Temple and Schur bounds for Fe₄ as a centred triangle

All 4 sites are Fe³⁺ (s = 5/2). H = Σ J Sᵢ·Sⱼ over 6 bonds (model values, cm⁻¹):
J = 70 on 1–2
J = 60 on 1–3, 1–4
J = 30 on 2–4, 3–4
J = 25 on 2–3
Bound E(S), the lowest energy of total spin S, and find the ground state's spin.

Bounds are rounded outwards (lower ones down, upper ones up), and the squared elements w and the terms of Schur's sum are rounded up. Errors and differences come from the printed numbers.

With S(…) summing spins, H is H₀ = 25 S₂·S₃ + 30 S(2,3)·S₄ + 60 S₁·S(2,3,4) plus V = 10 S₁·S₂. If S(2,3) and S(2,3,4) have spins a and b, H₀ has Kambe's levels ε = −2.5 a(a+1) − 15 b(b+1) + 30 S(S+1) − 612.5. Also 10 S₁·S₂ ≥ −10×(5/2)×(5/2 + 1) = −87.5.

By Weyl, a sector's nth level is at least its nth ε − 87.5; ρ is this bound for n = 2. Its first Kambe state has ⟨H⟩ = η ≥ E, where each bond of V adds J × projection factors × the dot product of the groups it joins. V's squared elements w to other states follow from 6j symbols, and only nonzero ones are listed. Temple gives E ≥ η − Σw/(ρ − η) if η < ρ. The Schur complement gives E ≥ L if L < ρ and Σ w/(ε − 87.5 − L) ≤ η − L.

S = 2, 21 multiplets: (a, b) = (5, 9/2) at ε = −878.75, (4, 9/2) at −853.75, (3, 9/2) at −833.75, (2, 9/2) at −818.75, …
  η = −878.75 + 10×(46/99)×(−55/4) = −33935/36, between −942.639 and −942.638, and ρ = −941.25.
  To (4, 9/2) at −853.75: w = 10²×2275/1296 < 175.6
  To (5, 7/2) at −743.75: w = 10²×455/324 < 140.5
  To (4, 7/2) at −718.75: w = 10²×455/324 < 140.5
  Temple: E ≥ −942.639 − 456.6/1.388 ≥ −1271.61, worse than Weyl's −966.25.
  Schur: L = −956.34 works, as 175.6/15.09 + 140.5/125.09 + 140.5/150.09 ≤ 11.637 + 1.124 + 0.937 = 13.698 ≤ 13.701.

S = 1, 15 multiplets: (a, b) = (5, 7/2) at ε = −863.75, (4, 7/2) at −838.75, (3, 7/2) at −818.75, (2, 7/2) at −803.75, …
  η = −863.75 + 10×(37/63)×(−45/4) = −26035/28, between −929.822 and −929.821, and ρ = −926.25.
  To (4, 7/2) at −838.75: w = 10²×100/49 < 204.1
  To (5, 5/2) at −758.75: w = 10²×75/98 < 76.54
  To (4, 5/2) at −733.75: w = 10²×275/294 < 93.54
  Temple: E ≥ −929.822 − 374.18/3.571 ≥ −1034.61, worse than Weyl's −951.25.
  Schur: L = −943.33 works, as 204.1/17.08 + 76.54/97.08 + 93.54/122.08 ≤ 11.95 + 0.789 + 0.767 = 13.506 ≤ 13.508.

S = 3, 24 multiplets: (a, b) = (5, 11/2) at ε = −863.75, (4, 11/2) at −838.75, (3, 11/2) at −818.75, (5, 9/2) at −698.75, …
  η = −863.75 + 10×(57/143)×(−65/4) = −40855/44, between −928.523 and −928.522, and ρ = −926.25.
  To (4, 11/2) at −838.75: w = 10²×1400/1089 < 128.6
  To (5, 9/2) at −698.75: w = 10²×189/121 < 156.2
  To (4, 9/2) at −673.75: w = 10²×637/363 < 175.5
  Temple: E ≥ −928.523 − 460.3/2.272 ≥ −1131.12, worse than Weyl's −951.25.
  Schur: L = −939.93 works, as 128.6/13.68 + 156.2/153.68 + 175.5/178.68 ≤ 9.401 + 1.017 + 0.983 = 11.401 ≤ 11.407.

Diagonalization certifies −948.4593 ≤ E(2) ≤ −948.4592. Errors from that upper end, relative to η − E ≈ −942.638 + 948.4592 = 5.8212, with Schur and Ritz keeping the lowest Kambe states exactly:
  Weyl: ≥ −966.25 (306%)
  Temple: ≥ −1271.61 (5551%)
  1 state: ≥ −956.34 (135%), ≤ −942.638 (100%)
  2 states: ≥ −949.76 (22%), ≤ −946.72 (30%)
  3 states: ≥ −948.90 (7.6%), ≤ −947.17 (22%)
  5 states: ≥ −948.530 (1.2%), ≤ −948.09 (6.3%)
  9 states: ≥ −948.4632 (0.069%), ≤ −948.443 (0.28%)
  16 states: ≥ −948.4593 (<0.01%), ≤ −948.4591 (<0.01%)
Second-order perturbation theory, −942.638 − 175.6/25 − 140.5/135 − 140.5/160 ≈ −951.58, is too low by 54% of η − E.

For other spins Weyl gives E(0) ≥ −906.25 from (5, 5/2), E(4) ≥ −906.25 from (5, 13/2), E(5) ≥ −831.25 from (5, 15/2), and no less for the rest. So S = 2 is lowest, by between −943.33 + 948.4592 = 5.1292 and −929.821 + 948.4593 = 18.6383 cm⁻¹.